Ground state of 10 particles with the Yukawa repulsion exp(−2r)/r on a cone

10 identical classical particles lie on the cone z = 4ρ, ρ ≤ 1 (ρ is the distance from the z axis). Each of the 45 pairs adds v = exp(−2r)/r, with r the straight-line distance. Enclose the lowest energy E₀ over all configurations.

Bounds, including the cost of any other n, are rounded outwards (lower ones down, upper ones up). Gaps come from the printed bounds.

The tangent in r² at r = 3.17 gives v ≥ 0.0025991 − 0.00020327r² (rounded outwards). All points lie in a ball of squared radius 289/64, so Σ_pairs r² ≤ 451.5625, and E₀ ≥ 0.02. A regular 10-gon at ρ = 1 has the distances 0.618, 1.176, 1.618, 1.902, 2. Unrounded, they give v = 0.470, 0.0810, 0.0243, 0.0117, 0.00916, so E₀ ≤ 5.92.

The best of 600 numerical descents (point group Cs), with its particles grouped by place on the meridian, and with distances and energies from the unrounded positions:
particles | ρ | z | azimuths φ (°) | nearest r | Σv within
1 | 0 | 0 | – | 1.181 | 0
1 | 0.287 | 1.146 | 251 | 1.178 | 0
1 | 0.505 | 2.019 | 71 | 1.178 | 0
2 | 0.681 | 2.724 | 183 318 | 1.216 | 0.06415
5 | 1 | 4 | 0 71 141 215 286 | 1.16 to 1.17 | 0.46457
Pairs between rows add 0.07969 (1 with 2), 0.00748 (1 with 3), 0.00259 (1 with 4), 0.00032 (1 with 5), 0.08043 (2 with 3), 0.03936 (2 with 4), 0.00383 (2 with 5), 0.14443 (3 with 4), 0.02548 (3 with 5), 0.23134 (4 with 5). The total, verified and rounded up, gives E₀ ≤ 1.1437.

Let K(x, x′) = Σ_m K_m(s, s′) cos m(φ − φ′), s being the place on the meridian. If each K_m is a positive semidefinite form in a few functions of s, then Σ_ij K, with i = j included, is a sum of squares. Subtracting it and sharing the one-body terms among the pairs gives E₀ ≥ 45 min [v − 2K(x, x′) + W(x) + W(x′)] with W = −K(x, x)/9. With functions adapted to the trial configuration above, a semidefinite program picks K at sampled positions, and the minimum is then bounded rigorously on small cells that cover all positions. Its dual, the relaxed optimum, is a pair distribution that no configuration need have. The table gives its (uncertified) particle count and mean z in zones cut midway between the rows above. Gaps are relative to 10a|v′(a)| = 2.75, with a = 1.17 the median nearest distance.
functions for m = 0, 1, … | relaxed optimum | lower bound | gap | seconds
5 1 | 1.1 at 0.15, 0.23 at 1.11, 1.93 at 2.08, 0.33 at 2.58, 6.41 at 3.99 | 0.597 | 20% | 6.3
6 3 1 | 1.08 at 0.03, 1.27 at 1.3, 0.08 at 1.87, 2.29 at 2.61, 5.28 at 4 | 0.943 | 7.3% | 6.5
8 5 3 2 | 0.98 at ≈0, 1.16 at 1.21, 0.98 at 2.11, 2.12 at 2.77, 4.76 at 4 | 1.1271 | 0.60% | 6.2
11 8 6 4 2 1 | 1 at ≈0, 1 at 1.14, 1 at 1.98, 2.18 at 2.75, 4.82 at 4 | 1.1382 | 0.20% | 8.2
13 11 9 8 6 4 3 2 1 | 1 at ≈0, 1 at 1.14, 1 at 2, 2.08 at 2.74, 4.92 at 4 | 1.1407 | 0.11% | 13

A harmonic costs nothing on a thin ring where its own sum vanishes. On the trial's largest row, the unrounded angles give Σ_ij cos m(φ − φ′) = 0.002, 0.01, 0.01, 0.03, 24.84, 0.06, 0.08, 0.07 for m = 1 to 8. Of the best kernel's gap of 0.0030 (with shares from unrounded values), 33% is the trial's Σ_ij K, led by m = 1 (10%), m = 2 (7%), m = 0 (6%) and m = 3 (4%). Passing from sampled positions to whole cells loses 50%, and the rest is pairs above the minimum.

The number n of particles with z < 3.375 is 5 in the trial and 5.08 in the best kernel's relaxed optimum. Once n is fixed, pairs with two, one or no particles there can have separate minima. For n = 5 a new kernel gives 10 × 0.0154044 + 25 × 0.0263992 + 10 × 0.0328414 ≥ 1.1424. One more kernel is made for n = 0 to 4 together and one for n = 6 to 10 together (44 s in all), and each n takes the best bound from any kernel, the earlier ones included:
n | E, at least
0 to 2 | 1.5264
3 | 1.4143
4 | 1.2697
5 | 1.1424
6 | 1.1825
7 | 1.2530
8 to 10 | 1.3075
Every ground state thus has n = 5, and any other n costs at least 0.038 more. In all, 1.1424 ≤ E₀ ≤ 1.1437, a gap of 0.047% against the tangent's 41%.